Onsager's bound for Po

In atomic units and in the continuum, 84 electrons around a fixed charge 84 have H = Σ (pᵢ²/2 − 84/rᵢ) + Σ 1/rᵢⱼ, with 3486 pairs. Bound the lowest energy E.

Final and intermediate bounds are rounded outwards (lower ones down, upper ones up), with their coefficients rounded in the safe direction. Gaps and percentages come from the printed numbers.

1. Bare shells. The repulsion is positive and can be dropped. The levels −3528/n², with 2n² places each, fill as 2, 8, 18, 32, 24, so E ≥ −3528·(2 + 8/4 + 18/9 + 32/16 + 24/25) ≥ −31620.

2. Screened shells. Let v = δ/(e^(δr) − 1). Lowering the centrifugal 1/r² to v² + δv makes −84v solvable (Eckart), with levels −(84/n − nδ/2)²/2 for all ℓ < n. Once n²δ ≥ 168 a level counts as 0, which is higher. Their filled sum is at least
S = −(84 − δ/2)² − 4(42 − δ)² − 9(28 − 3δ/2)² − 16(21 − 2δ)² = −28224 + 2520δ − 177δ²/2, if δ ≥ 6.72, which unbinds n = 5 and leaves 24 of the 84 at zero energy.
A cloud with potential Q(1/r − v) turns p²/2 − 84/r into Q/84 of the screened operator plus 1 − Q/84 of the bare one, and each is filled separately.

3. One kernel for everything. The kernel w = 1/r − v has a positive Fourier transform (Mathieu's inequality), and w(0) = δ/2. So the w-energy of 84 unit charges and a central −Q, self-energies included, isn't negative: Σ 1/rᵢⱼ ≥ QΣ w(rᵢ) − (84 + Q²)δ/4. Here and below, the rows show the best Q from a scan of integers, and a few others.
Q = 42: E ≥ (1/2)S − (1/2)·31620 − (84/4 + 1764/4)δ ≥ −29930 + 798δ − 44.25δ², at least −26340 for δ = 9.
Q = 55: E ≥ (55/84)S − (29/84)·31620 − (84/4 + 3025/4)δ ≥ −29400 + 872.7δ − 57.95δ², at least −26120 for δ = 7.5.
Q = 84: E ≥ S − (84/4 + 7056/4)δ ≥ −28230 + 735δ − 88.5δ², at least −27330 for δ = 6.8.

4. Onsager's inequality. The kernel (1 − e^(−μr))/r < 1/r is positive definite, and completing its square about a potential u(r)/r with u(0) = 0 gives Σ 1/rᵢⱼ ≥ Σ u(rᵢ)/rᵢ − ½∫(u′² + u″²/μ²)dr − 42μ. For u = Q(1 − rv) the integral term is Q²(δ + δ³/(5μ²))(15 − π²)/36, and (15 − π²)/36 < 1/7. The best μ/δ is near (Q²/735)^(1/3).
Q = 42, μ = 1.3δ: E ≥ (1/2)S − (1/2)·31620 − (1764/7 + 1764/(35·1.3²) + 84·1.3/2)δ ≥ −29930 + 923.5δ − 44.25δ², at least −25120 for δ = 10.
Q = 63, μ = 1.8δ: E ≥ (3/4)S − (1/4)·31620 − (3969/7 + 3969/(35·1.8²) + 84·1.8/2)δ ≥ −29080 + 1212δ − 66.38δ², at least −23550 for δ = 9.1.
Q = 84, μ = 2.1δ: E ≥ S − (7056/7 + 7056/(35·2.1²) + 84·2.1/2)δ ≥ −28230 + 1378δ − 88.5δ², at least −22870 for δ = 7.8.

5. A trial state. For this bound, take the filling 1s² 2p⁶ 2s² 3d¹⁰ 3s² 3p⁶ 4f¹⁴ 4s² 4p⁶ 4d¹⁰ 5g¹⁸ 5s² 5p⁴, which needn't be the atom's own. Average over determinants and drop exchange. By Newton's theorem each pair repels by at most ⟨1/r⟩ of its later member, so each subshell sees a point charge Z* and can be hydrogenic. Within a nodeless one there is a further factor 1 − C(4n, 2n)/16ⁿ, at most 5/8 for 1s, 0.73 for 2p, 0.78 for 3d, 0.81 for 4f and 0.83 for 5g. Some combination of hydrogenic 2p, 3p, 4p and 5p is orthogonal to the 2p, 3p and 4p already chosen, and serves as 5p with energy at most −Z*²/50; likewise for 2s, 3s, 3p, 4s, 4p, 4d and 5s.
1s²: Z* = 84 − 5/16 = 83.6875, energy −2·83.6875²/2 ≤ −7003
2p⁶: Z* = 84 − 2 − 2.5·0.73 = 80.175, energy −6·80.175²/8 ≤ −4821
2s²: Z* = 84 − 8 − 0.5 = 75.5, energy −2·75.5²/8 ≤ −1425
3d¹⁰: Z* = 84 − 10 − 4.5·0.78 = 70.49, energy −10·70.49²/18 ≤ −2760
3s²: Z* = 84 − 20 − 0.5 = 63.5, energy −2·63.5²/18 ≤ −448
3p⁶: Z* = 84 − 22 − 2.5 = 59.5, energy −6·59.5²/18 ≤ −1180
4f¹⁴: Z* = 84 − 28 − 6.5·0.81 = 50.735, energy −14·50.735²/32 ≤ −1126
4s²: Z* = 84 − 42 − 0.5 = 41.5, energy −2·41.5²/32 ≤ −107
4p⁶: Z* = 84 − 44 − 2.5 = 37.5, energy −6·37.5²/32 ≤ −263
4d¹⁰: Z* = 84 − 50 − 4.5 = 29.5, energy −10·29.5²/32 ≤ −271
5g¹⁸: Z* = 84 − 60 − 8.5·0.83 = 16.945, energy −18·16.945²/50 ≤ −103
5s²: Z* = 84 − 78 − 0.5 = 5.5, energy −2·5.5²/50 ≤ −1.2
5p⁴: Z* = 84 − 80 − 1.5 = 2.5, energy −4·2.5²/50 = −0.5
The sum is −19508.7, and rounding up, E ≤ −19500.

Result: −22870 ≤ E ≤ −19500. Relative to the trial state's total binding, 19500, the gaps are 62.2% (no repulsion), 33.9% (Onsager, one kernel) and 17.3% (Onsager). Screening with Q = 84 closes 72.2% of the first gap.

Uncertified slack: at Q = 84 and δ = 7.8 the true one-particle levels are 1s² −3208, 2s² −585, 2p⁶ −580, 3s² −133, 3p⁶ −128, 3d¹⁰ −119, 4s² −15, 4p⁶ −11, 4d¹⁰ −4.1, with 38 left near zero. They sum to about −13427, against S ≈ −13952, so step 2 loses 525. A numerical mean field with exchange gives −20677, which is 1177 below the trial bound. That leaves 1668 of the gap 3370 to Onsager's step and that estimate's own error.